13 repelling beads joined by 20 springs

Classical beads a to m move in three dimensions. Each of the springs ab, aj, bc, bi, bm, cd, cl, de, di, dm, ef, fg, fk, gh, gj, gm, hi, jk, kl, km has the energy r²/2, and each of the 78 pairs of beads adds 1/r, r being their distance. Springs can cross. Enclose the lowest energy E₀.

Bounds are rounded outwards (lower ones down, upper ones up), the best c down, and energies in other dimensions up. Gaps come from the printed bounds.

For any w > 0, 1/r ≥ m(w) − wr²/2 with m = (3/2)w^(1/3), and equality at w = 1/r³. Giving each pair a weight w leaves Σ m(w) plus a quadratic form in the positions, with the matrix Ω = L − L(w), where L is the springs' graph Laplacian and L(w) that of the weights. So Ω ⪰ 0 proves E₀ ≥ Σ m(w).

Equal weights. The degrees are 2, 4, 3, 4, 2, 3, 4, 2, 3, 3, 4, 2, 4, and det(λ − L) = λ(λ³ − 9λ² + 20λ − 13)(λ³ − 9λ² + 24λ − 17)²(λ³ − 13λ² + 52λ − 65). Its lowest nonzero root, 1.1206, must cover the eigenvalue 13w of L(w), so w = 0.0862 and E₀ ≥ 51.68.

Paths. There are 20, 36, 20, 2 pairs at graph distances D = 1, 2, 3, 4. Try w = c/D³. By Cauchy–Schwarz a pair's r² is at most D times the sum of r² along a shortest path, so it loads each spring there by c/D², shared equally among such paths. The loads, divided by c, are
bm dm gm km: 1 + (13/3)/4 + (8/3)/9 + (1/5)/16 = 2.3921
ab de gh kl: 1 + 4/4 + 3/9 + (3/5)/16 = 2.3708
bc bi cd di fg fk gj jk: 1 + (10/3)/4 + (19/6)/9 + (2/5)/16 = 2.2102
aj cl ef hi: 1 + 3/4 + 3/9 + (2/5)/16 = 2.1083
Loads up to 1 keep Ω ⪰ 0, so c ≈ 0.4180. The unrounded c gives m ≈ 1.1216, 0.5608, 0.3739, 0.2804 and E₀ ≥ 50.65. Testing Ω directly allows c = 0.5659, for 56.03.

Free weights. E is convex in the Gram matrix of the beads, so its minimum in 12 dimensions is easy to find, and its unrounded distances give the best w, here rounded down.
pairs | D | r | w | m
ab de gh kl | 1 | 1.485 | 0.305 | 1.0097
aj cl ef hi | 1 | 1.370 | 0.389 | 1.0950
bc bi cd di fg fk gj jk | 1 | 1.418 | 0.351 | 1.0581
bm dm gm km | 1 | 1.261 | 0.499 | 1.1898
ac ai ce ei fh fl hj jl | 2 | 2.570 | 0.0588 | 0.5833
ag ak bh bl dh dl eg ek | 2 | 2.278 | 0.0845 | 0.6582
am em hm lm | 2 | 1.947 | 0.135 | 0.7695
bd gk | 2 | 1.729 | 0.193 | 0.8668
bg bk dg dk | 2 | 2.205 | 0.0933 | 0.6803
bj ck df gi | 2 | 2.105 | 0.107 | 0.7121
ci fj | 2 | 2.186 | 0.0957 | 0.6861
cm fm im jm | 2 | 1.605 | 0.241 | 0.9335
ad be gl hk | 3 | 2.988 | 0.0374 | 0.5016
af ch ej il | 3 | 3.221 | 0.0299 | 0.4656
ah al eh el | 3 | 2.757 | 0.0477 | 0.5440
bf cg dj ik | 3 | 2.866 | 0.0424 | 0.5231
cf cj fi ij | 3 | 2.814 | 0.0448 | 0.5327
ae hl | 4 | 3.888 | 0.017 | 0.3857
Ω has the diagonal 0.705, 1.759, 1.186, 1.759, 0.705, 1.186, 1.759, 0.705, 1.186, 1.186, 1.759, 0.705, 0.5, and exact elimination finds only the positive pivots 0.705, 1.07, 0.855, 1.38, 0.384, 0.348, 0.892, 0.236, 0.01, 0.01, 0.02, 0.004. So E₀ ≥ 58.101. Weights of 14 digits (0.04 s) give 58.126368, and with the best of 150 descents in 3D,
58.126368 ≤ E₀ ≤ 58.126369.

Relative to the upper bound, the gap is 11% with equal weights, 13% with paths, 3.6% with the best c and under 0.0001% with free weights. The relaxed optimum spans 3 dimensions (numerically), with Σx² = 11.4, 11.4, 8.93 along its principal axes. The best energies found in 1D (86.0220) and in 2D (62.5997) obey the same bound.